Ground-state phase diagram of the 3-state Potts model on the square bilayer

The infinite square bilayer consists of the integer points (x, y, z) with z = 0 or 1, with metric R² = x² + y² + z². Each site has one of 3 colours s, and H = Σ J δ(sᵢ, sⱼ), counting each pair once, with couplings labelled by symmetry class.

class | R² | example | pairs per site
1 | 1 | (0,0,0) to (1,0,0), Δz = 0 | 2
1′ | 1 | (0,0,0) to (0,0,1), Δz = ±1 | 1/2
3 | 3 | (0,0,0) to (1,1,1) | 2

Bound the ground-state energy per site, E₀, for all real J₁, J₁′ and J₃.

With spatial averages P = ⟨δ(sᵢ, sⱼ)⟩, the energy per site is E = 2J₁P₁ + (1/2)J₁′P₁′ + 2J₃P₃. An inequality that holds in every state of a small cluster can be averaged over all the cluster's symmetry images. That makes it a linear constraint on these moments in any configuration, periodic or not. Below, a, b, c, … are the values on a cluster's sites, in order, and brackets give the classes of their pairs.

On the tetrahedron a (1,1,0), b (1,0,0), c (0,0,0), d (0,0,1) [ab, bc in class 1; cd in 1′; da in 3], one of a = b, b = c, c = d, d ≠ a must fail. Their failure rates obey 2(1 − P₁) + (1 − P₁′) + (P₃) ≥ 1, or L₁ = 2 − 2P₁ − P₁′ + P₃ ≥ 0.
On the tetrahedron a (0,0,0), b (1,0,0), c (1,1,0), d (0,0,1) [ab, bc in 1; da in 1′; cd in 3], one of a = b, b = c, c = d, d ≠ a must fail. Their failure rates obey 2(1 − P₁) + (1 − P₃) + (P₁′) ≥ 1, or L₂ = 2 − 2P₁ + P₁′ − P₃ ≥ 0.
On a (0,0,0), b (1,0,0), c (0,1,0), d (1,1,0), e (0,0,1), f (1,0,1), with [ab] for δ(a, b), add these lines, whose means follow the arrows:
  3([ab] + [cd]) + 2([ac] + [bd] + [ef]) → 12P₁
  −2([ae] + [bf]) → −4P₁′
  3([cf] + [de]) → 6P₃
  [ce] + [df] − ([af] + [be]) → 0, in a further class 2, with R² = 2
Over 3⁶ states the least sum is −1, so L₃ = 1 + 12P₁ − 4P₁′ + 6P₃ ≥ 0.
On the sites of L₃, add:
  4[ef] + 3[ab] + 2([ac] + [bd]) + [cd] → 12P₁
  3([ae] + [bf]) → 6P₁′
  −2([cf] + [de]) → −4P₃
  [af] + [be] − ([ce] + [df]) → 0, in class 2
Over 3⁶ states the least sum is −1, so L₄ = 1 + 12P₁ + 6P₁′ − 4P₃ ≥ 0.

These, with the obvious P₁ ≥ 0, P₁′ ≥ 0, 1 − P₁′ ≥ 0, P₃ ≥ 0 and 1 − P₃ ≥ 0, enclose a polytope with 12 vertices. As E is linear, its least value at a vertex bounds E₀ from below.

vertex | k with Lₖ = 0 | P₁ | P₁′ | P₃ | E
I | 1, 2 | 1 | 1 | 1 | (4J₁ + J₁′ + 4J₃)/2
II | 1, 2 | 1 | 0 | 0 | 2J₁
III | 1 | 1/2 | 1 | 0 | (2J₁ + J₁′)/2
IV | 2 | 1/2 | 0 | 1 | J₁ + 2J₃
V | – | 0 | 1 | 1 | (J₁′ + 4J₃)/2
VI | – | 0 | 0 | 0 | 0
VII | 3 | 0 | 1 | 1/2 | (J₁′ + 2J₃)/2
VIII | 4 | 0 | 0 | 1/4 | J₃/2
IX | 3 | 1/4 | 1 | 0 | (J₁ + J₁′)/2
X | 4 | 1/4 | 0 | 1 | (J₁ + 4J₃)/2
XI | 4 | 0 | 1/2 | 1 | (J₁′ + 8J₃)/4
XII | 3 | 0 | 1/4 | 0 | J₁′/8

Periodic structures realize these:
I: colour 1 everywhere.
II: colour 1 where z ≡ 0 mod 2; otherwise colour 2 (2-site cell).
III: colour 1 where y ≡ 0 mod 2; otherwise colour 2 (4-site cell).
IV: colour 1 where y + z ≡ 0 mod 2; otherwise colour 2 (4-site cell).
V: colour 1 where x + y ≡ 0 mod 2; otherwise colour 2 (4-site cell).
VI: colour 1 at (0,1,1); colour 2 at (0,0,0); otherwise colour 3, with periods (1,1,0), (1,−1,0) (4-site cell).
VII: colour 1 where x − y ≡ 0 mod 3; colour 2 for 2; otherwise colour 3 (6-site cell).
VIII: colour 1 where x − y + z ≡ 0 mod 3; colour 2 for 2; otherwise colour 3 (6-site cell).
IX: colour 1 at (0,0,0), (0,0,1); colour 2 at (0,1,0), (0,1,1); otherwise colour 3, with periods (2,0,0), (0,2,0) (8-site cell).
X: colour 1 at (0,0,0), (1,1,1); colour 2 at (1,0,0), (0,1,1); otherwise colour 3, with periods (2,0,0), (0,2,0) (8-site cell).
XI: colour 1 at (0,0,0), (1,1,1); colour 2 at (1,1,0), (0,0,1); otherwise colour 3, with periods (2,0,0), (0,2,0) (8-site cell).
XII: colour 1 at (0,0,0), (0,0,1); colour 2 at (1,0,0), (0,1,0), (1,1,1); otherwise colour 3, with periods (2,0,0), (0,2,0) (8-site cell).

As all 12 are realized, the bound is always exact. A realized vertex is a ground state wherever no adjacent vertex (in brackets) is lower, for example:
VI: J₁ ≥ 0 (II), J₃ ≥ 0 (VIII), J₁′ ≥ 0 (XII).
VII: J₃ ≥ 0 (V), J₁ ≥ 2J₃ (IX), 3J₁′ + 8J₃ ≤ 0 (XII).
VIII: J₃ ≤ 0 (VI), J₁ + 3J₃ ≥ 0 (X), J₁′ + 6J₃ ≥ 0 (XI).
IX: J₁ ≥ 0 (III), 2J₃ ≥ J₁ (VII), 4J₁ + 3J₁′ ≤ 0 (XII).
X: J₁ ≥ 0 (IV), J₁ + 3J₃ ≤ 0 (VIII), J₁′ ≥ 2J₁ (XI).
XI: J₁′ ≥ 0 (V), J₁′ + 6J₃ ≤ 0 (VIII), 2J₁ ≥ J₁′ (X).
XII: J₁′ ≤ 0 (VI), 3J₁′ + 8J₃ ≥ 0 (VII), 4J₁ + 3J₁′ ≥ 0 (IX).

The last table starts from the box in which each moment has its own range, and admits the Lₖ by cluster size. It counts the region's vertices and those that a structure realizes. The searches whose results were kept took 0.06 s, with candidate clusters and inequalities already listed.

inequalities | vertices | realized | relative volume
none | 8 | 4 | 1.25
up to 4 sites | 8 | 6 | 1.04
up to 6 sites | 12 | 12 | 1.00